Raising a lower bound a few Pauli strings at a time: one N–N σ bond and two lone pairs of triazene with its N1–N2 bond stretched to 2.25 Å

Triazene (H₃N₃, SMILES NN=N, with its heavy atoms numbered from the left), with its N1–N2 bond stretched from 1.32 to 2.25 Å. We keep 6 electrons in 4 localized RHF/6-31G* orbitals, and freeze the other 18. Filled in the mean field: 1 = sp(N2), 2 = σ(N1–N2), 3 = p(N1). Empty: 4 = σ*(N1–N2).

With 3 up and 3 down electrons there are 16 determinants, which fit in 4 qubits. Qubits 1 and 2 say which orbital has no up electron, as 00, 10, 01 or 11 for orbitals 1 to 4, and qubits 3 and 4 say which has no down electron. In Pauli strings, with rounded coefficients in millihartree and without its constant or any very small terms, H is defined as the average of this sum and its image under the exchange of qubits 1 ↔ 3 and 2 ↔ 4:
−60 X1 + 51 Z1 + 50 X2 + 412 Z2 − 60 X1Z2 − 50 Z1X2 − 197 Z1Z2 + 9 X1X3 + 7 X1Z3 + 24 Z1Z3 + 3 X1Z4 − 22 Z1X4 + 16 Z1Z4 + 30 X2X4 − 26 X2Z4 + 30 Z2Z4 − 5 X1X2X3 − 8 X1X2Z3 + 2 X1Z2X3 + 7 X1Z2Z3 + 3 X1X2X4 − 4 X1X2Z4 − 2 X1Z2X4 + 3 X1Z2Z4 + 29 Y1Y2X3 + 2 Z1X2X3 + 8 Z1Z2X3 + 8 Y1Y2Z3 − 3 Y1Y2X4 + 4 Y1Y2Z4 + 22 Z1X2Z3 + 33 Z1Z2Z3 − 61 Z1X2X4 + 26 Z1X2Z4 − 98 Z1Z2X4 + 95 Z1Z2Z4 + 37 X1X2X3X4 − 29 X1X2X3Z4 + 8 Y1Y2X3X4 − 3 X1X2Z3X4 − 11 X1X2Z3Z4 + 9 X1Z2X3Z4 + 5 Y1Y2X3Z4 + 8 X1Z2Z3Z4 + 37 Y1Y2Y3Y4 + 3 Y1Y2Z3X4 + 11 Y1Y2Z3Z4 + 30 Z1X2Z3X4 + 98 Z1X2Z3Z4 + 117 Z1Z2Z3Z4

E₀ is the lowest eigenvalue of this H. Its energy is linear in the moments, the expectation values of Pauli strings. As H is real, we can take the state to be real, so that strings with an odd number of Y's have moment zero. We also average the state over the exchange, so that a string and its image have the same moment. Minimizing ⟨H⟩ over all values of the moments that meet a chosen set of necessary conditions is a semidefinite program, and gives a lower bound (the moment or sum-of-squares hierarchy, or bootstrap).

The conditions that we impose are:
- Box bounds: every moment is within ±1.
- The square O†O has ⟨O†O⟩ ≥ 0 for every real combination O of the operators in a chosen basis, so that their moment matrix ⟨A†B⟩ is positive semidefinite. The basis can hold 1 and any string on one or two qubits, times i if it has an odd number of Y's. Products follow from X² = Y² = Z² = 1, XY = iZ, YZ = iX and ZX = iY. A moment enters the program when it first appears in H or in a condition, so a larger basis can bring new unknowns. So we test a candidate on the known part of its matrix, leaving out the operators whose products with it are new moments.

This H is small enough to diagonalize, so we do that first. To make a trial state, we take the main kets of the exact lowest state, and optimize and round their amplitudes. This trial state, which we don't normalize, gives an upper bound. Its kets give the qubits in order, with Z = 1 on 0 and Z = −1 on 1.
ψ = 500|1111⟩ − 50|1010⟩ − 27|0000⟩ + 10|1110⟩ + 10|1011⟩ − 9|1000⟩ − 9|0010⟩ − 7|0101⟩ − 3|1100⟩ − 3|0011⟩
Its energy is U ≈ −617.125, and its correlation energy, counted from its first ket, is 16.1. By the gap we mean U minus the lower bound, and by a gain or loss a rise or fall of the lower bound. We also use E₀ to judge our progress and decide when to stop.

We start with these operators in the basis:
Basis: 1
The bound is then −1876.

At each step we look for single operators or small groups that would rule out the current minimizer, and shortlist them, mainly by cheap estimates that use ψ. We try each candidate by solving again, and keep the one that raises the bound most per operator. Those that we show or work through are picked afterwards: the winner, and a sample that favours large gains and violations. Choices are made before rounding, and ties or very near ties are broken arbitrarily. Gains, losses and computed bounds follow from the rounded gaps, so a very small gain or loss shows as zero. Moments, matrix entries, weights and other diagnostics are each rounded from unrounded values, so they can disagree in the last digits, or show as zero when small. Numbers are computed in floating point unless they are called proved. Proved bounds are rounded outwards, and the windows between them come from the printed numbers, as do percentages. By the minimizer we mean the optimal moments, taken near their analytic centre if they aren't unique.

The dual solution is a certificate: it writes ⟨H⟩ as the bound plus nonnegative terms, such as weighted squares. A term's slack is its value in ψ, so the slacks add up to the gap and show where the bound, or ψ, falls short. In a tight certificate, an operator's square can therefore have a large weight only if the operator nearly annihilates ψ. A certificate's split into squares isn't unique, so squares that we quote in different places can come from different splits.

Step 1. The gap is 1259. We try 22 candidates, and show 8.
(a) The minimizer has ⟨Z1Z2Z3Z4⟩ = −1 (1.00 in ψ) and ⟨Z1Z2⟩ = 1. For O = Z1Z2 + Z3Z4 − 1,
⟨O†O⟩ = 3 + 2⟨Z1Z2Z3Z4⟩ − 4⟨Z1Z2⟩ = 3.00 − 2.00 − 4.00 = −3.00, against 1.1 in ψ.
Adding Z1Z2 and Z3Z4 would constrain ⟨Z1Z2Z3Z4⟩ and ⟨Z1Z2⟩, whose box-bound terms have slack 234 + 4 = 238. They gain 156, though neither helps alone.
(b) The minimizer has ⟨Z1Z4⟩ = −1 (0.98 in ψ), ⟨X1Z4⟩ = −1 (0.01 in ψ; coefficient 3 in ⟨H⟩, counting every term with this moment), ⟨X1Z2Z4⟩ = −1 (0.01 in ψ; coefficient 3 in ⟨H⟩), ⟨Z1⟩ = −1, ⟨Z2⟩ = −1 and ⟨X1Z2Z3Z4⟩ = −1. For O = Z4 + Z1Z4 + Z2X3 + 1,
⟨O†O⟩ = 4 + 2⟨Z1⟩ + 2⟨X1Z2Z4⟩ + 2⟨Z2⟩ + 2⟨X1Z2Z3Z4⟩ + 2⟨Z1Z4⟩ + 2⟨X1Z4⟩ = 4.00 (diagonal) − 12.00 (cross terms) = −8.00, against 2.0 in ψ.
Adding Z4, Z1Z4 and Z2X3 would constrain ⟨Z1Z4⟩, ⟨Z2⟩, ⟨X1Z2Z3Z4⟩, ⟨X1Z4⟩ and ⟨X1Z2Z4⟩, whose box-bound terms have slack 32 + 11 + 8 + 3 + 3 = 57. They gain 38, though none of them helps alone.
Gains from other candidates: X1 and X1Z2 → 116; Z1, Z1Z4 and Z2X3 → 48; X2, Z1Z3 and Z2Z4 → 76; X2 and Z3Z4 → 100; Z2 and X1Z2 → 116; X4, Z1X2 and Z1Z3 → 138.
We keep Z1Z2 and Z3Z4. To see why Z1Z2 and the constant go together, note that Z1Z2|1111⟩ = |1111⟩. So this ket of ψ is annihilated by Z1Z2 − 1. Its square averages to 0.043 in ψ, against 1.0 for Z1Z2 alone. The new certificate has Z1Z2 in the square of Z1Z2 + Z3Z4 − 0.84, with weight 58.

Step 2. The gap is 1103. We try 51 candidates, and show 9.
Terms with most slack, taking at most one from each block: 98(1 − ⟨Z1Z2X4⟩) has 94; 98(1 + ⟨Z1X2Z3Z4⟩) has 94; the square of Z1Z2 + Z3Z4 − 0.84 with weight 58 has 82.
(a) The minimizer has ⟨X2⟩ = −1 (0.04 in ψ; coefficient 50 in ⟨H⟩), ⟨Z1X2⟩ = 1 (−0.04 in ψ; coefficient −50 in ⟨H⟩) and ⟨Z1X2X4⟩ = 1 (0.20 in ψ; coefficient −61 in ⟨H⟩). For O = X2 − Z3X4 + 1,
⟨O†O⟩ = 3 − 2⟨Z1X2X4⟩ + 2⟨X2⟩ − 2⟨Z1X2⟩ = 3.00 − 2.00 − 2.00 − 2.00 = −3.00, against 2.7 in ψ.
Adding X2 and Z3X4 would constrain ⟨Z1Z2X4⟩, ⟨Z1X2Z3Z4⟩, ⟨X2⟩, ⟨Z1X2⟩ and ⟨Z1X2X4⟩, whose box-bound terms have slack 94 + 94 + 52 + 52 + 49 = 341. They gain 245, and separately they gain 101 and 101.
(b) The minimizer has ⟨Z1X2Z3Z4⟩ = −1 (−0.04 in ψ; coefficient 98 in ⟨H⟩) and ⟨Z1Z2⟩ = 0.42. For O = Z1X2 + 0.8 Z3Z4 − 0.8,
⟨O†O⟩ = 2.28 + 1.6⟨Z1X2Z3Z4⟩ − 1.6⟨Z1X2⟩ − 1.28⟨Z1Z2⟩ = 2.28 − 1.60 − 1.60 − 0.54 = −1.46, against 1.0 in ψ.
Adding Z1X2 would constrain ⟨Z1X2Z3Z4⟩ and ⟨Z1X2⟩, whose box-bound terms have slack 94 + 52 = 146. It gains 101.
Gains from other candidates: X2 → 101; Z2 and Z4 → 120; X4 → 101; iY4 → 40; X1Z2 → 18; iX1Y3 → 0; iY2Z3 → 20.
We keep X2 and Z3X4.

Step 3. The gap is 858. We try 50 candidates, and show 10.
(a) The minimizer has ⟨Z1X2Z4⟩ = −1 (0.04 in ψ; coefficient 26 in ⟨H⟩), ⟨Z1X2Z3Z4⟩ = −0.97 (−0.04 in ψ; coefficient 98 in ⟨H⟩) and ⟨Z1⟩ = −1. For O = Z2 + Z1Z2 + Z3X4,
⟨O†O⟩ = 3 + 2⟨Z1⟩ + 2⟨Z1X2Z4⟩ + 2⟨Z1X2Z3Z4⟩ = 3.00 − 2.00 − 2.00 − 1.94 = −2.94, against 1.0 in ψ.
Adding Z2 would constrain ⟨Z1X2Z4⟩ and ⟨Z2⟩, whose box-bound terms have slack 27 + 11 = 38. It gains 100.
(b) The minimizer has ⟨Z2Z4⟩ = −1 (1.00 in ψ), ⟨Z1X2Z3⟩ = −1 (0.04 in ψ; coefficient 22 in ⟨H⟩) and ⟨Z2⟩ = −1. For O = Z1 + Z1Z2 + 0.8 Z1Z4 + 0.8 Z3X4,
⟨O†O⟩ = 3.28 + 3.6⟨Z2⟩ + 1.6⟨Z1X2Z3⟩ + 1.6⟨Z2Z4⟩ + 1.6⟨Z1X2Z3Z4⟩ = 3.28 − 3.60 − 1.60 − 1.60 − 1.55 = −5.07, against 1.4 in ψ.
Adding Z1 and Z1Z4 would constrain ⟨Z2Z4⟩, ⟨Z1Z3⟩, ⟨Z1Z4⟩, ⟨Z1X2Z4⟩ and 3 more, whose box-bound terms have slack 60 + 48 + 32 + 27 + 35 = 202. They gain 233, and separately they gain 78 and 25.
Gains from other candidates: Z3 and Z2Z3 → 233; Z4 → 100; X1Z2 → 37; Y1Y2 → 12; Z1Z3 → 20; X2Z3 → 72; X2Z4 → 77; iY2Z4 → 38.
We keep Z1 and Z1Z4. Note that Z1|1111⟩ = −Z1Z4|1111⟩. So this ket of ψ is annihilated by Z1 + Z1Z4. Its square averages to 0.055 in ψ, against 1.0 for Z1 alone. The new certificate has Z1 in the square of Z1 + 0.56 Z1Z4 + 0.4 Z1Z2 + 0.05 Z3X4 + …, with weight 213, and its cross terms with Z1 supply all of the coefficient 22 of ⟨Z1X2Z3⟩ in ⟨H⟩.

Step 4. The gap is 625. We try 51 candidates, and show 8.
Terms with most slack: the square of Z3Z4 + 0.9 Z1Z2 − 0.67 X2 − 0.59 + … with weight 78 has 124; 60(1 − ⟨X1⟩) has 60.
(a) The minimizer has ⟨X1⟩ = 1 (0.01 in ψ; coefficient −60 in ⟨H⟩), ⟨X1Z2⟩ = 1 (0.01 in ψ; coefficient −60 in ⟨H⟩) and ⟨Z2⟩ = −0.94. For O = Z1 − Z1X3 + Z1Z4,
⟨O†O⟩ = 3 − 2⟨X1⟩ + 2⟨Z2⟩ − 2⟨X1Z2⟩ = 3.00 − 2.00 − 1.88 − 2.00 = −2.88, against 1.0 in ψ.
Adding Z1X3 would constrain ⟨X1⟩, ⟨X1Z2⟩, ⟨X1Z3⟩, ⟨X1Z4⟩ and ⟨Z1X2X3⟩, whose box-bound terms have slack 60 + 60 + 7 + 3 + 2 = 132. It gains 118.
(b) The minimizer has ⟨X1Z2Z3⟩ = −1 (0.00 in ψ; coefficient 7 in ⟨H⟩) and ⟨X1Z2Z3Z4⟩ = −1 (0.00 in ψ; coefficient 8 in ⟨H⟩). For O = Z1 + Z1Z2 + X3Z4,
⟨O†O⟩ = 3 + 2⟨Z2⟩ + 2⟨X1Z2Z3⟩ + 2⟨X1Z2Z3Z4⟩ = 3.00 − 1.88 − 2.00 − 2.00 = −2.88, against 1.0 in ψ.
Adding X3Z4 would bring in the new moment ⟨Y1Y2⟩, and constrain ⟨X1Z2⟩, ⟨X1Z2Z3Z4⟩, ⟨X1Z3⟩, ⟨X1Z2Z3⟩ and ⟨X1Z2X4⟩, whose box-bound terms have slack 60 + 8 + 7 + 7 + 2 = 84. It gains 47.
Gains from other candidates: X3 → 45; Z1X2 → 46; iY1Z3 → 21; X2Z4 → 76; Z2X4 → 76; iY3X4 → 39.
We keep Z1X3.

Step 5. The gap is 507. We try 50 candidates, and show 12.
(a) The minimizer has ⟨X2Z4⟩ = 1 (−0.04 in ψ; coefficient −26 in ⟨H⟩), ⟨Z1X4⟩ = 1 (−0.04 in ψ; coefficient −22 in ⟨H⟩), ⟨Z1Z2X4⟩ = 0.91 (0.04 in ψ; coefficient −98 in ⟨H⟩), ⟨Z1⟩ = −0.69, ⟨X2⟩ = 0.71 and ⟨Z2⟩ = −0.91. For O = Z4 − 0.9 X2 − 0.9 X2Z3 + 1,
⟨O†O⟩ = 3.62 − 1.8⟨X2Z4⟩ − 1.8⟨Z1Z2X4⟩ + 2⟨Z2⟩ + 1.62⟨Z1⟩ − 1.8⟨X2⟩ − 1.8⟨Z1X4⟩ = 3.62 (diagonal) − 9.45 (cross terms) = −5.83, against 0.06 in ψ.
Adding Z4 and X2Z3 would constrain ⟨X2Z4⟩, ⟨X2X4⟩, ⟨Z1X4⟩, ⟨X1Z2Z3⟩ and ⟨Z1Z2Z4⟩, whose box-bound terms have slack 27 + 24 + 23 + 7 + 1 = 82. They gain 128, and separately they gain 84 and 47.
(b) The minimizer has ⟨X1Z2Z3⟩ = −1 (0.00 in ψ; coefficient 7 in ⟨H⟩), ⟨X1Z4⟩ = −0.68 (0.01 in ψ; coefficient 3 in ⟨H⟩) and ⟨Z1Z2Z4⟩ = −1. For O = Z4 + 0.9 Z1Z2 + 0.9 Z1X3,
⟨O†O⟩ = 2.62 + 1.8⟨Z1Z2Z4⟩ + 1.8⟨X1Z2Z3⟩ + 1.62⟨X1Z4⟩ = 2.62 − 1.80 − 1.80 − 1.10 = −2.08, against 0.84 in ψ.
Adding Z4 would constrain ⟨X2Z4⟩, ⟨X1Z2Z3⟩ and ⟨Z1Z2Z4⟩, whose box-bound terms have slack 27 + 7 + 1 = 35. It gains 84.
Gains from other candidates: X3 → 18; X4 → 54; iX1Y2 → 6; X1Z2 → 7; iY1X3 → 11; iZ2Y3 → 6; Z2Z3 → 31; iX2Y4 → 7; X2Z4 → 69; Z2X4 → 80.
We keep Z4. Note that Z4|1111⟩ = −Z1Z2|1111⟩. So this ket of ψ is annihilated by Z4 + Z1Z2. Its square averages to 0.017 in ψ, against 1.0 for Z4 alone. The new certificate has Z4 in the square of Z1Z2 + 0.59 Z1 + 0.51 Z4 − 0.27 X2 + …, with weight 93, and its cross terms with Z4 supply all of the coefficient −26 of ⟨X2Z4⟩ in ⟨H⟩.

Step 6. The gap is 423. We try 50 candidates, and show 14.
(a) The minimizer has ⟨X2X4⟩ = −1 (−0.19 in ψ; coefficient 30 in ⟨H⟩), ⟨X1X2Z3X4⟩ = 1 (0.04 in ψ; coefficient −3 in ⟨H⟩), ⟨X2⟩ = 0.54 (0.04 in ψ; coefficient 50 in ⟨H⟩), ⟨X1Z3⟩ = −0.02 and ⟨Z1X2X3⟩ = −0.24. For O = X2X4 − 0.6 X2 − 0.6 Z1X3 + 0.8,
⟨O†O⟩ = 2.36 − 2.16⟨X2⟩ − 1.2⟨X1X2Z3X4⟩ + 1.6⟨X2X4⟩ + 0.72⟨Z1X2X3⟩ − 0.96⟨X1Z3⟩ = 2.36 − 1.17 − 1.20 − 1.60 − 0.17 + 0.02 = −1.76, against 1.9 in ψ.
Adding X2X4 would constrain ⟨X2X4⟩, ⟨Z1X4⟩ and ⟨X1X2Z3X4⟩, whose box-bound terms have slack 24 + 23 + 3 = 50. It gains 53.
(b) The minimizer has ⟨Z1Z2X3⟩ = −1 (0.00 in ψ; coefficient 8 in ⟨H⟩), ⟨X1Z2Z3Z4⟩ = −1 (0.00 in ψ; coefficient 8 in ⟨H⟩) and ⟨Z2⟩ = −0.96. For O = Z1 + Z1Z4 + Z2X3,
⟨O†O⟩ = 3 + 2⟨Z2⟩ + 2⟨Z1Z2X3⟩ + 2⟨X1Z2Z3Z4⟩ = 3.00 − 1.92 − 2.00 − 2.00 = −2.92, against 1.0 in ψ.
Adding Z2X3 would constrain ⟨Z1Z2X3⟩, ⟨X1Z2Z3Z4⟩ and ⟨X1Z2Z4⟩, whose box-bound terms have slack 8 + 8 + 3 = 19. It gains 20.
Gains from other candidates: X1 → 6; X3 → 7; X3 and Z2X4 → 64; X4 → 48; X1Z2 → 9; X1Z3 → 10; iY1X3 → 9; Z1Z3 → 45; iY1Z4 → 5; iY2Z3 → 16; X2Z4 → 49; Z2X4 → 49.
We keep X2X4. The new certificate has X2X4 in the square of Z1Z2 + 0.61 Z1 − 0.38 X2X4 − 0.68 + …, with weight 58, and its cross terms with X2X4 supply all of the coefficient 30 of ⟨X2X4⟩ in ⟨H⟩.

In tables, O combines the new operators, and perhaps some already in the basis, so that its square has a negative average at the minimizer.

Step 7. The gap is 370. We try 50 candidates, and show 9.
Terms with most slack: the square of Z3Z4 + 0.79 Z1Z2 − 0.58 X2 − 0.65 + … with weight 87 has 71; 37(1 + ⟨X1X2X3X4⟩) has 33; 37(1 + ⟨Y1Y2Y3Y4⟩) has 33.
The off-diagonal moments that lower the minimizer's energy most, relative to ψ, are ⟨Z1Z2X4⟩ = 0.86 (0.04 in ψ; coefficient −98 in ⟨H⟩), ⟨X1X2X3X4⟩ = −1 (−0.10 in ψ; coefficient 37 in ⟨H⟩) and ⟨Y1Y2Y3Y4⟩ = −1 (−0.10 in ψ; coefficient 37 in ⟨H⟩).
add | O | ⟨O†O⟩ | in ψ | gain
X1X3 | Z4 + X1X3 + 1 | −2.9 | 1.1 | 24
X1Z3 | X1Z3 − 0.8 X2 + 0.8 Z4 + 0.8 Z3Z4 | −2.0 | 1.6 | 11
Z1Z3 | Z1Z3 + 0.8 X2X4 − 0.6 Z1Z2 − 0.6 Z3X4 | −1.1 | 0.92 | 50
iY1Z4 | iY1Z4 + 0.7 Z1Z2 + 0.7 Z1X3 | −0.91 | 2.0 | 5
Z2X3 | Z1 + Z1Z4 + Z2X3 | −2.9 | 1.0 | 21
X2Z4 | X2 + 0.8 X2Z4 − 0.8 Z3Z4 | −1.0 | 0.70 | 28
Z2X4 | Z1 + 0.8 Z1Z2 − 0.8 Z2X4 | −1.0 | 0.70 | 34
Y3Y4 | Z1 + Z1Z2 + Y3Y4 | −2.9 | 1.0 | 20
iZ3Y4 | iZ3Y4 + 0.8 X2X4 − 0.8 Z3X4 | −1.0 | 0.70 | 52
We keep iZ3Y4. Note that iZ3Y4|1111⟩ = Z3X4|1111⟩. So this ket of ψ is annihilated by iZ3Y4 − Z3X4. Its square averages to 0.055 in ψ, against 1.0 for iZ3Y4 alone. The new certificate has iZ3Y4 in the square of Z1Z2 + 0.76 Z1 + 0.72 Z3X4 − 0.7 iZ3Y4 + …, with weight 65.

Step 8. The gap is 318. We try 50 candidates, and show 7.
(a) The minimizer has ⟨Z1X2Z3X4⟩ = −1 (−0.19 in ψ; coefficient 30 in ⟨H⟩), ⟨Z1Z2Z3Z4⟩ = 0.15 (1.00 in ψ) and ⟨Z1Z4⟩ = 0.73. For O = Z1Z3 + 0.7 X2X4 − 0.5 Z1Z2 − 0.5 Z3Z4,
⟨O†O⟩ = 1.99 + 1.4⟨Z1X2Z3X4⟩ − 2⟨Z1Z4⟩ + 0.5⟨Z1Z2Z3Z4⟩ = 1.99 − 1.40 − 1.46 + 0.08 = −0.79, against 0.26 in ψ.
Adding Z1Z3 would constrain ⟨Z1X2Z3X4⟩, whose box-bound term has slack 24. It gains 40.
(b) The minimizer has ⟨X1Z2X3⟩ = −1 (0.04 in ψ; coefficient 2 in ⟨H⟩), ⟨X1X3⟩ = −1 (−0.02 in ψ; coefficient 9 in ⟨H⟩) and ⟨Z2⟩ = −0.93. For O = Z4 + X1X3 + 1,
⟨O†O⟩ = 3 + 2⟨X1Z2X3⟩ + 2⟨Z2⟩ + 2⟨X1X3⟩ = 3.00 − 2.00 − 1.86 − 2.00 = −2.86, against 1.1 in ψ.
Adding X1X3 would constrain ⟨X1X2X3X4⟩, ⟨Y1Y2X3⟩, ⟨X1X3⟩, ⟨X1X2X3⟩ and ⟨X1Z2X3⟩, whose box-bound terms have slack 33 + 29 + 9 + 5 + 2 = 78. It gains 53.
Gains from other candidates: X4 → 20; iY1Z3 and iZ1Y3 → 26; Z2X3 → 26; iY2X4 → 4; X3Z4 → 8.
We keep X1X3. The new certificate has X1X3 in the square of Z1 − 0.91 X2X4 − 0.87 X1X3 − 0.71 iZ3Y4 + …, with weight 24, and its cross terms with X1X3 supply all of the coefficient 29 of ⟨Y1Y2X3⟩ in ⟨H⟩.

Step 9. The gap is 265.1. We try 51 candidates, and show 9.
Terms with most slack: the square of Z3Z4 + 0.73 Z1Z2 − 0.65 X2 − 0.85 + … with weight 43 has 40; 37(1 + ⟨Y1Y2Y3Y4⟩) has 33.
Off the diagonal, the energy is lowered most by ⟨Y1Y2Y3Y4⟩ = −1 (−0.10 in ψ; coefficient 37 in ⟨H⟩), ⟨X1X2X3X4⟩ = −0.92 (−0.10 in ψ; coefficient 37 in ⟨H⟩) and ⟨X1X2X3Z4⟩ = 1 (0.00 in ψ; coefficient −29 in ⟨H⟩).
add | O | ⟨O†O⟩ | in ψ | gain
X4, Z2X4 | X4 − Z1X3 + Z2X4 | −2.9 | 1.0 | 53.2
Z1X2 | Z3X4 + 0.7 Z1X2 − 0.7 iZ3Y4 | −0.74 | 0.35 | 34.3
iY1Z3 | Z1Z4 + 0.8 iY1Z3 − 0.6 Z1Z2 | −0.60 | 0.80 | 6.4
Z1Z3 | Z1Z3 − 0.7 Z1Z4 + 0.7 X2X4 − 0.7 Z3Z4 + 0.6 | −1.7 | 0.19 | 40.0
Z2X3 | Z1 + Z1Z4 + Z2X3 | −2.9 | 1.0 | 24.9
X2Z4 | X2Z4 − 0.8 X1X3 + 0.7 X2 | −1.0 | 0.77 | 33.6
Z2X4 | Z2X4 − 0.6 X1X3 − 0.6 Z1X3 − 0.5 iZ3Y4 | −1.2 | 1.0 | 32.8
Z2Z4 | Z2Z4 + 0.6 X1X3 + 0.6 Z1X3 − 0.6 | −1.5 | 0.87 | 21.2
X3X4 | Z1 + Z1Z2 − X3X4 | −2.9 | 1.0 | 21.0
We keep Z1Z3. Note that Z1Z3|1111⟩ = Z3Z4|1111⟩. So this ket of ψ is annihilated by Z1Z3 − Z3Z4. Its square averages to 0.043 in ψ, against 1.0 for Z1Z3 alone. The new certificate has Z1Z3 in the square of Z1Z3 − 0.91 Z3Z4 − 0.64 Z1Z4 + 0.54 X2X4 + …, with weight 28, and its cross terms with Z1Z3 supply all of the coefficient 30 of ⟨Z1X2Z3X4⟩ in ⟨H⟩.

Step 10. The gap is 225.1. We try 50 candidates, and show 10.
(a) The minimizer has ⟨Z1Z2X3⟩ = −1 (0.00 in ψ; coefficient 8 in ⟨H⟩), ⟨Y1Y2X4⟩ = 1 (0.04 in ψ; coefficient −3 in ⟨H⟩) and ⟨X1X2X3X4⟩ = −0.97 (−0.10 in ψ; coefficient 37 in ⟨H⟩). For O = iY1Z2 − X1X3 − X2X4,
⟨O†O⟩ = 3 + 2⟨Z1Z2X3⟩ − 2⟨Y1Y2X4⟩ + 2⟨X1X2X3X4⟩ = 3.00 − 2.00 − 2.00 − 1.94 = −2.94, against 2.7 in ψ.
Adding iY1Z2 would bring in the new moments ⟨Y1Y2⟩ and ⟨Y1Z2Z3Y4⟩, and constrain ⟨Z1Z2X3⟩, ⟨X1Z2Z4⟩ and ⟨Y1Y2X4⟩, whose box-bound terms have slack 8 + 3 + 3 = 14. It gains 16.5.
(b) The minimizer has ⟨X1X2Z3Z4⟩ = 1 (−0.01 in ψ; coefficient −11 in ⟨H⟩) and ⟨X1X2X3Z4⟩ = 1 (0.00 in ψ; coefficient −29 in ⟨H⟩). For O = Z2X4 − 0.7 X1X3 − 0.7 Z1X3,
⟨O†O⟩ = 1.98 − 1.4⟨X1X2X3Z4⟩ − 1.4⟨X1X2Z3Z4⟩ = 1.98 − 1.40 − 1.40 = −0.82, against 2.0 in ψ.
Adding Z2X4 would constrain ⟨X1X2X3Z4⟩ and ⟨X1X2Z3Z4⟩, whose box-bound terms have slack 29 + 11 = 40. It gains 47.5.
Gains from other candidates: X1 and X1Z2 → 33.3; iY4 → 9.1; Y1Y2 → 12.8; iY1X4 → 11.4; X2X3 → 6.3; iX2Y3 → 14.1; Z2X3 → 25.3; iX3Y4 → 9.8.
We keep Z2X4. The new certificate has Z2X4 in the square of iZ3Y4 − 0.88 Z2X4 + 0.79 Z1 + 0.57 X1X3 + …, with weight 29, and its cross terms with Z2X4 supply all of the coefficient −29 of ⟨X1X2X3Z4⟩ in ⟨H⟩.

Step 11. The gap is 177.6. We try 50 candidates, and show 6.
Terms with most slack: the square of Z1 + 0.83 X2X4 + 0.82 X1X3 − 0.62 Z2X4 + … with weight 22 has 35; 37(1 + ⟨Y1Y2Y3Y4⟩) has 33.
Off the diagonal, the energy is lowered most by ⟨Y1Y2Y3Y4⟩ = −1 (−0.10 in ψ; coefficient 37 in ⟨H⟩), ⟨X1X2X3X4⟩ = −0.90 (−0.10 in ψ; coefficient 37 in ⟨H⟩), ⟨X1Z2⟩ = 0.27 (0.01 in ψ; coefficient −60 in ⟨H⟩) and ⟨Z1Z2X4⟩ = 0.17 (0.04 in ψ; coefficient −98 in ⟨H⟩).
add | O | ⟨O†O⟩ | in ψ | gain
Z2 | Z2 + 0.8 Z1X3 + 0.7 Z1Z2 | −0.85 | 0.74 | 11.4
iX1Y2 | iX1Y2 − 0.6 Z1Z4 + 0.6 X2X4 + 0.6 Z2X4 | −1.5 | 2.0 | 6.9
X2Z3 | X2 + 0.9 Z1Z4 + 0.9 X2Z3 − 0.8 Z3Z4 | −0.39 | 0.034 | 10.3
Z2X3 | Z1 + Z1Z4 + Z2X3 | −2.8 | 1.0 | 25.1
iY2X4 | X2X4 + 0.7 X1X3 − 0.7 iY2X4 | −0.54 | 0.47 | 25.3
iY3Z4 | X1X3 + X2X4 − iY3Z4 | −2.8 | 2.7 | 21.8
We keep iY2X4.

Step 12. The gap is 152.3. We try 50 candidates, and show 9.
add | O | ⟨O†O⟩ | in ψ | gain
iY1 | iY2X4 − 0.8 iY1 − 0.6 X2X4 | −0.61 | 0.78 | 12.7
X3 | X3 + 0.6 Z1Z2 + 0.6 Z1X3 − 0.6 Z2X4 | −1.6 | 0.91 | 15.4
X4 | X4 − 0.8 Z1X3 + 0.7 Z2X4 | −0.94 | 0.76 | 10.6
iY1X3 | iY1X3 + iY2X4 − 0.6 X1X3 − 0.6 X2X4 | −1.4 | 0.50 | 12.0
iZ1Y3 | iZ1Y3 − Z3X4 − 0.6 Z1X3 + 0.6 iZ3Y4 | −1.3 | 0.34 | 22.2
Y1Y4 | iY2X4 + 0.8 Y1Y4 − 0.6 X2X4 | −0.61 | 0.81 | 3.2
Z2X3 | Z2X3 + 0.9 Z1 + 0.9 Z1Z4 | −2.3 | 1.0 | 27.4
iX2Y4 | Z1Z4 + 0.9 Z1 − 0.6 Z1X3 − 0.4 iX2Y4 + 0.3 X2X4 | −0.045 | 0.36 | 3.2
iY3Z4 | iY3Z4 − 0.7 X1X3 − 0.6 X2X4 + 0.6 Z2X4 | −1.9 | 2.1 | 21.2
We keep Z2X3.

Steps 13 to 24, showing only what we keep:
step | gap | add | O | ⟨O†O⟩ | in ψ | gain
13 | 124.9 | iY3X4, Y3Y4 | iY3X4 + Y3Y4 + 0.9 Z1Z2 − 0.9 Z1Z3 | −2.8 | 0.09 | 42.2
14 | 82.7 | Y1Y2 | Y1Y2 + 0.9 Y3Y4 + 0.6 iY3X4 + 0.6 Z3X4 | −1.3 | 1.3 | 30.3
15 | 52.4 | X1X2 | X1X2 + 0.7 Y3Y4 + 0.6 Y1Y2 + 0.6 iY2X4 | −1.7 | 1.1 | 16.4
16 | 36.0 | Z2Z4 | Z2Z4 + 0.7 X1X3 + 0.6 Z4 | −0.53 | 0.69 | 10.6
17 | 25.39 | X2Z4 | X2 + 0.9 X2Z4 − 0.7 X1X3 + 0.2 Z4 | −0.40 | 0.58 | 6.53
18 | 18.86 | X1Z2 | Y3Y4 + 0.7 X1Z2 + 0.7 iY3X4 | −0.69 | 0.62 | 5.13
19 | 13.73 | Z2Z3 | Z1Z3 − 0.9 Z1Z4 − 0.9 Z2Z3 + 0.9 Z2Z4 + 0.4 X2X4 | −0.30 | 0.010 | 3.80
20 | 9.93 | X2X3 | iY3X4 + Y3Y4 + 0.3 Y1Y2 + 0.2 X2X3 | −0.025 | 0.044 | 2.78
21 | 7.15 | X2Z3 | X2 + X2Z3 + 0.8 Z1X3 − 0.8 Z2X3 − 0.7 Z1 − 0.7 Z1Z3 | −0.086 | 0.037 | 1.81
22 | 5.34 | iY1X3 | X1X3 − iY1X3 − 0.7 Z1Z3 + 0.7 Z2Z4 + 0.2 iY2X4 | −0.12 | 0.015 | 1.55
23 | 3.79 | iX2Y4 | X2X4 − 0.5 iX2Y4 − 0.5 iY2X4 + 0.2 X1X3 + 0.2 Z1Z3 | −0.010 | 0.014 | 0.95
24 | 2.836 | X3X4, iX3Y4 | iX3Y4 + Y3Y4 − 0.9 X3X4 + 0.9 iY3X4 + 0.3 Y1Y2 | −0.059 | 0.016 | 1.354

With 29 operators added, the bound is −618.607 and the gap is 1.482. We stop here to keep the program small.

Putting every allowed operator into the basis would leave a gap of 0.002.

To see which of the first 18 choices still matter, we take each out of the final basis in turn:
operators | gain when added | loss if removed now
Z1Z2, Z3Z4 | 156 | 12.38
X2, Z3X4 | 245 | 8.73
Z1, Z1Z4 | 233 | 14.64
Z1X3 | 118 | 7.97
Z4 | 84 | 7.51
X2X4 | 53 | 27.44
iZ3Y4 | 52 | 32.0
X1X3 | 53 | 47.0
Z1Z3 | 40.0 | 49.9
Z2X4 | 47.5 | 1.024
iY2X4 | 25.3 | 1.62
Z2X3 | 27.4 | 1.57
iY3X4, Y3Y4 | 42.2 | 39.9
Y1Y2 | 30.3 | 36.1
X1X2 | 16.4 | 0.414
Z2Z4 | 10.6 | 10.32
X2Z4 | 6.53 | 0.577
X1Z2 | 5.13 | 4.99

The sum-of-squares certificate for the conditions that we chose, rounded to rational numbers and verified in exact arithmetic, proves E₀ ≥ −618.607. These are some of its main squares:
weight | operator | slack
94 | X2X4 − 0.54 iY2X4 + 0.36 iZ3Y4 − 0.36 iX2Y4 + … | 0.27
63 | Y3Y4 + 0.98 iY3X4 + 0.39 iZ3Y4 + 0.36 iX3Y4 + … | 0.42
38 | Z1Z4 − 0.97 Z1Z3 − 0.7 Z2Z4 + 0.65 Z2Z3 + … | 0.13
16 | Z1 + 0.73 Z2Z4 + 0.66 Z1Z2 − 0.55 + … | 0.38
11 | iZ3Y4 − 0.76 iX3Y4 + 0.76 X3X4 − 0.69 Z2X4 + … | 0.17
4.4 | Z4 + 0.83 Z1Z2 + 0.5 Z2Z3 − 0.48 X3X4 + … | 0.06

With the trial state, we have proved −618.607 ≤ E₀ ≤ −617.125, a window of 1.482, or 9.2% of ψ's correlation energy. Our earlier diagonalization gave E₀ ≈ −617.127, so the lower bound is off by 1.480 and the upper by 0.002.